Counting the bound states of the well e^(−r) + 10e^(−8r)

In the continuum in three dimensions, H = −∇² + V(r) (ħ = 1, mass ½), with V(r) = −100(e^(−r) + 10e^(−8r)). For E = 0, −9 and −30, limit the number N(ℓ) of levels below E with angular momentum ℓ, and the total Σ(2ℓ + 1)N(ℓ).

Limits and their constants are rounded outwards to the digits shown (lower ones down, upper ones up), before being turned into whole counts. The tables' limits and the percentages come from the printed numbers.

In t = ln r, N(ℓ) counts the levels of −d²/dt² − q below −λ², where λ = ℓ + ½ and q = r²(E − V). At E = 0, q = 100r²(1 + 10e^(−7r))e^(−r), which peaks at r ≈ 2.0. As q ≤ 54.14 ≤ 7.5², only ℓ ≤ 6 can count (Hardy). Each nodal interval needs its own share of ∫q₊^p dt, where q₊ = max(q, 0) (Bargmann for p = 1, otherwise Glaser–Martin–Grosse–Thirring):
∫q₊ dt = 925/8 ≈ 115.63, times 1/2, gives N ≤ 57.82/λ
∫q₊² dt ≈ 4024.5, times 3/16, gives N ≤ 754.6/λ³
∫q₊⁴ dt ≈ 7829700, times 945/8192, gives N ≤ 903300/λ⁷
∫√q₊ dt ≈ 24.068, times 2/π, gives N ≤ 15.33, as V is monotonic (Calogero–Cohn)
Solvable wells in t, with y ∝ r^b, give both limits. Morse's c + A(2y − y²) has ⌈(√A − √(λ² − c))/|b| − ½⌉ levels. Pöschl and Teller's c + Ay/(1 + y)² has ⌈(√(A + b²/4) − 2√(λ² − c))/b − ½⌉ levels. A negative count means none. Interval arithmetic proves:
(a) Aimed at ℓ = 4, y = (r/2.2)^(3/4) allows q ≥ −18.61 + 67(2y − y²), so N ≥ ⌈10.413 − 4√(λ² + 18.61)/3⌉.
(b) Aimed at ℓ = 0, y = (r/2.3)^(3/4) allows q ≥ −2.75 + 42(2y − y²), so N ≥ ⌈8.140 − 4√(λ² + 2.75)/3⌉.
(c) Aimed at ℓ = 4, y = (r/1.9)^(5/2) allows q ≤ 14.34 + 168y/(1 + y)², so N ≤ ⌈4.709 − 4√(λ² − 14.34)/5⌉ for λ² > 14.34.
(d) Aimed at ℓ = 0, y = (r/1.3)^(3/2) allows q ≤ 268y/(1 + y)², so N ≤ ⌈10.426 − 4λ/3⌉.
The table has the three integral limits that depend on λ, which are to be rounded down, and the lettered ones, which are to be rounded up. Then come the range that all the limits prove, Calogero and Cohn's included, and the true N from a validated node count.
ℓ | p=1 | p=2 | p=4 | (a) | (b) | (c) | (d) | proved | N
0 | 115.7 | 6040 | 116000000 | 4.62 | 5.83 | none | 9.76 | 6–10 | 7
1 | 38.6 | 224 | 52900 | 4.32 | 5.15 | none | 8.43 | 6–9 | 7
2 | 23.2 | 48.3 | 1480 | 3.76 | 4.14 | none | 7.10 | 5–8 | 5
3 | 16.6 | 17.6 | 141 | 3.006 | 2.97 | none | 5.76 | 4–6 | 4
4 | 12.9 | 8.29 | 24.2 | 2.10 | 1.74 | 2.77 | 4.43 | 3 | 3
5 | 10.6 | 4.54 | 5.94 | 1.09 | 0.48 | 1.52 | 3.10 | 2 | 2
6 | 8.90 | 2.75 | 1.85 | 0.01 | −0.81 | 0.49 | 1.76 | 1 | 1
The total, 143, is bracketed by 6 + 18 + 25 + 28 + 27 + 22 + 13 = 139 and 10 + 27 + 40 + 42 + 27 + 22 + 13 = 181. For ℓ ≤ 6, Bargmann alone allows 778, and all the integrals 369. Numerically, as λ rises from ½, N drops at λ ≈ 1.503, 2.434, 3.238, 3.972, 4.860, 5.858 and 6.869. These have Σλ ≈ 28.734 and Σλ³ ≈ 754.35, which are 50% and 99.97% of their Lieb–Thirring limits, 57.82 and 754.6.

At E = −9, q = r²(−9 + 100e^(−r) + 1000e^(−8r)), which peaks at r ≈ 1.3 and vanishes at 2.41. As q ≤ 30.91 ≤ 6.5², only ℓ ≤ 5 can count. The integrals are about 58.862, 1176.8, 708880 and 15.669, so N ≤ 29.44/λ, 220.7/λ³, 81780/λ⁷ and 9.98.
(a) Aimed at ℓ = 4, y = r/1.3 allows q ≥ −11.81 + 42(2y − y²), so N ≥ ⌈5.980 − √(λ² + 11.81)⌉.
(b) Aimed at ℓ = 0, y = r/1.1 allows q ≥ −0.57 + 25(2y − y²), so N ≥ ⌈4.500 − √(λ² + 0.57)⌉.
(c) Aimed at ℓ = 4, y = (r/1.2)⁴ allows q ≤ 15.54 + 72y/(1 + y)², so N ≤ ⌈1.680 − √(λ² − 15.54)/2⌉ for λ² > 15.54.
(d) Aimed at ℓ = 0, y = (r/1.3)^(3/4) allows q ≤ 31(2y − y²), so N ≤ ⌈6.924 − 4λ/3⌉.
ℓ | p=1 | p=2 | p=4 | (a) | (b) | (c) | (d) | proved | N
0 | 58.9 | 1770 | 10500000 | 2.50 | 3.59 | none | 6.26 | 4–7 | 5
1 | 19.7 | 65.4 | 4790 | 2.23 | 2.82 | none | 4.93 | 3–5 | 4
2 | 11.8 | 14.2 | 134 | 1.73 | 1.88 | none | 3.60 | 2–4 | 3
3 | 8.42 | 5.15 | 12.8 | 1.07 | 0.91 | none | 2.26 | 2–3 | 2
4 | 6.55 | 2.43 | 2.19 | 0.31 | −0.07 | 0.60 | 0.93 | 1 | 1
5 | 5.36 | 1.33 | 0.54 | −0.51 | −1.06 | −0.23 | −0.40 | 0 | 0
The total, 55, is bracketed by 4 + 9 + 10 + 14 + 9 = 46 and 7 + 15 + 20 + 21 + 9 = 72.

At E = −30, q = 10r²(−3 + 10e^(−r) + 100e^(−8r)), which peaks at r ≈ 0.39 and vanishes at 1.21. As q ≤ 12.46 ≤ 4.5², only ℓ ≤ 3 can count. The integrals are about 27.752, 267.40, 32218 and 10.427, so N ≤ 13.88/λ, 50.14/λ³, 3717/λ⁷ and 6.64.
(a) Aimed at ℓ = 0, y = r/0.49 allows q ≥ −0.79 + 13(2y − y²), so N ≥ ⌈3.105 − √(λ² + 0.79)⌉.
(b) Aimed at ℓ = 2, y = (r/0.41)^(3/2) allows q ≤ 0.44 + 52y/(1 + y)², so N ≤ ⌈13/3 − 4√(λ² − 0.44)/3⌉ for λ² > 0.44.
(c) Aimed at ℓ = 0, y = (r/0.33)² allows q ≤ 0.06 + 88y/(1 + y)², so N ≤ ⌈4.217 − √(λ² − 0.06)⌉.
ℓ | p=1 | p=2 | p=4 | (a) | (b) | (c) | proved | N
0 | 27.8 | 402 | 476000 | 2.08 | none | 3.79 | 3–4 | 3
1 | 9.26 | 14.9 | 218 | 1.36 | 2.54 | 2.74 | 2–3 | 2
2 | 5.56 | 3.21 | 6.09 | 0.45 | 1.12 | 1.73 | 1–2 | 1
3 | 3.97 | 1.17 | 0.58 | −0.51 | −0.24 | 0.73 | 0 | 0
The total, 14, is bracketed by 3 + 6 + 5 = 14 and 4 + 9 + 10 = 23.